Building a superpotential for the Cornell potential for bottom–charm mesons, one function at a time

In the continuum in three dimensions, H = −0.4∇² + V(r), in GeV and GeV⁻¹, for a reduced mass of 1.25, with V(r) = −0.6/r + 0.2r. Bound the lowest level E with ℓ = 0 and with ℓ = 1 by factorizing H. Errors are relative to the kinetic energy.

Bounds are rounded outwards (lower ones down, upper ones up). Errors come from the printed numbers, unless stated otherwise; those marked "under" are worst cases, rounded up.

For ℓ = 0 and any φ(r), let A = d/dr − 1/r + φ. On reduced radial functions H = 0.4A†A + L, where L = V + 0.4(φ′ + 2φ/r − φ²), so E ≥ inf L (Barta), as A†A ≥ 0. If the solution of Au = 0 has a finite norm and energy, it gives the upper bound ⟨L⟩. Maximizing inf L is a convex problem. Of 32 candidate terms, each step adds the one that does best and can be rounded and proved in interval arithmetic, with near ties going to the shorter formula. A few of the others, picked by rank, are compared with it, using unrounded and uncertified optima. The tables give each step's bounds, L at a few radii, and the time to round and prove the lower bound. Errors are measured from the middle of the node count's interval.

1. Alone, √(2 + r) leaves an error of 4.8%. Using a constant instead would make it 4.3 times as large, and using 1/(5 + r) instead would make it 7.6 times as large. With φ = 0.58√(2 + r), L = −0.6/r − 0.26912 + 0.06544r + 0.464√(2 + r)/r + 0.116/√(2 + r) ≥ 0.065, tightest at r ≈ 1.2. Here u = r exp(−29(2 + r)^(3/2)/75).
2. Adding r/√(25 + r²) removes 98% of the error. That gain would be 98% as large with e^(−0.2r), 79% with r e^(−0.2r) and under 1% with 1/r. With φ = 0.532√(2 + r) + 0.329r/√(25 + r²), L = −0.6/r − 0.2264192 + 0.0867904r + 0.4256√(2 + r)/r − 0.1400224r√(2 + r)/√(25 + r²) + 0.1064/√(2 + r) + 0.3948/√(25 + r²) − 0.0432964r²/(25 + r²) − 0.1316r²/(25 + r²)^(3/2) ≥ 0.08591, tightest at r ≈ 0.60 and 2.1. Here u = r exp(−133(2 + r)^(3/2)/375 − 0.329√(25 + r²)).
3. Adding a constant removes 63% of the error. That gain would be 92% as large with r e^(−r²), 43% with r e^(−r) and under 1% with 1/r. With φ = 0.65√(2 + r) + 0.1489r/√(25 + r²) − 0.16923, L = −0.735384/r − 0.34945551716 + 0.031r + 0.52√(2 + r)/r + 0.0879996√(2 + r) − 0.077428r√(2 + r)/√(25 + r²) + 0.13/√(2 + r) + 0.17868/√(25 + r²) + 0.0201586776r/√(25 + r²) − 0.008868484r²/(25 + r²) − 0.05956r²/(25 + r²)^(3/2) ≥ 0.08618, tightest at r ≈ 0.59 and 1.6.
4. Adding r e^(−0.04r²) removes 77% of the error. That gain would be 96% as large with 1/(2 + r). With φ = 0.664√(2 + r) + 0.16r/√(25 + r²) − 0.189037 − 0.006674r e^(−0.04r²), φ′ = 0.332/√(2 + r) + 4/(25 + r²)^(3/2) + 0.00026696(2r² − 25)e^(−0.04r²) and L ≥ 0.0863, tightest at r ≈ 0.89 and 2.2.
5. Adding r e^(−2r) removes 96% of the error. That gain would be 95% as large with r/(4 + r²). With φ = 0.6792√(2 + r) + 0.1383r/√(25 + r²) − 0.2105 − 0.0071326r e^(−0.04r²) − 0.001409r e^(−2r), φ′ = 0.3396/√(2 + r) + 3.4575/(25 + r²)^(3/2) + 0.000285304(2r² − 25)e^(−0.04r²) + 0.001409(2r − 1)e^(−2r) and L ≥ 0.0863347, tightest at r ≈ 1.2 and 2.5.

A validated node count gives 0.086336131 < E < 0.086336132, with a kinetic energy near 0.449.
step | lower | error | upper | error | L(0.2) | L(0.65) | L(1.2) | L(2) | L(4) | time
1 | 0.065 | 4.8% | 0.08675 | 0.092% | 0.263 | 0.084 | 0.066 | 0.084 | 0.174 | 10 ms
2 | 0.08591 | 0.095% | 0.0863376 | 0.00033% | 0.08949 | 0.08593 | 0.08623 | 0.08593 | 0.0973 | 50 ms
3 | 0.08618 | 0.035% | 0.08633670 | 0.00013% | 0.08631 | 0.08620 | 0.08620 | 0.08626 | 0.09269 | 80 ms
4 | 0.0863 | 0.0080% | 0.0863361401 | 1.9×10⁻⁶% | 0.086658 | 0.086320 | 0.086312 | 0.086305 | 0.087188 | 0.1 s
5 | 0.0863347 | 0.00032% | 0.0863361315 | under 2×10⁻⁷% | 0.0863461 | 0.0863367 | 0.0863347 | 0.0863353 | 0.0863631 | 0.2 s

Refitting without one term multiplies the final unrounded error by 1000 (√(2 + r)), 400 (r/√(25 + r²)), 220 (a constant), 110 (r e^(−0.04r²)) and 26 (r e^(−2r)). At step 2 the dual optimum (uncertified), the lowest-energy distribution that these terms can't rule out, puts probabilities 0.4999 and 0.5001 at r ≈ 0.6267 and 2.035. Its ⟨r⟩ ≈ 1.33 and ⟨V⟩ ≈ −0.360 compare with the true 1.34 and −0.363.

For ℓ = 1, L = V + 0.4(φ′ + 4φ/r − φ²).

1. Alone, √(0.5 + r) leaves an error of 3.9%. Using a constant instead would make it 6.0 times as large, and using 1/(10 + r) instead would make it 8.1 times as large. With φ = 0.57√(0.5 + r), L = −0.6/r − 0.06498 + 0.07004r + 0.912√(0.5 + r)/r + 0.114/√(0.5 + r) ≥ 0.566, tightest at r ≈ 2.3. Here u = r² exp(−0.38(0.5 + r)^(3/2)).
2. Adding r/√(0.25 + r²) removes 91% of the error. That gain would be 84% as large with r e^(−0.25r²). With φ = 0.694√(0.5 + r) − 0.212r/√(0.25 + r²), L = −0.6/r − 0.0963272 + 0.0073456r + 1.1104√(0.5 + r)/r + 0.1177024r√(0.5 + r)/√(0.25 + r²) + 0.1388/√(0.5 + r) − 0.424/√(0.25 + r²) − 0.0179776r²/(0.25 + r²) + 0.0848r²/(0.25 + r²)^(3/2) ≥ 0.5796, tightest at r ≈ 2.7. Here u = r² exp(0.212√(0.25 + r²) − 347(0.5 + r)^(3/2)/750).
3. Adding r e^(−0.5r) removes 66% of the error. That gain would be 72% as large with r/(4 + r²). With φ = 0.69√(0.5 + r) − 0.176r/√(0.25 + r²) − 0.0388r e^(−0.5r), φ′ = 0.345/√(0.5 + r) − 0.352/(1 + 4r²)^(3/2) + 0.0194(r − 2)e^(−0.5r) and L ≥ 0.58052, tightest at r ≈ 1.5 and 3.0.

A validated node count gives 0.58098490 < E < 0.58098491, with a kinetic energy near 0.387.
step | lower | error | upper | error | L(0.6) | L(1.5) | L(2.3) | L(3.3) | L(5) | time
1 | 0.566 | 3.9% | 0.58140 | 0.11% | 0.680 | 0.581 | 0.567 | 0.582 | 0.642 | 10 ms
2 | 0.5796 | 0.36% | 0.5809904 | 0.0014% | 0.5868 | 0.5816 | 0.5801 | 0.5803 | 0.5896 | 60 ms
3 | 0.58052 | 0.12% | 0.5809886 | 0.00095% | 0.5993 | 0.58053 | 0.58057 | 0.58055 | 0.58261 | 90 ms

At step 3 the dual optimum (uncertified), the lowest-energy distribution that these terms can't rule out, puts probabilities 0.39 and 0.61 at r ≈ 1.38 and 3.07. Its ⟨r⟩ ≈ 2.41 and ⟨V⟩ ≈ 0.193 compare with the true 2.42 and 0.194.

These factorizations alone put the excitation energy between 0.49418 and 0.49466.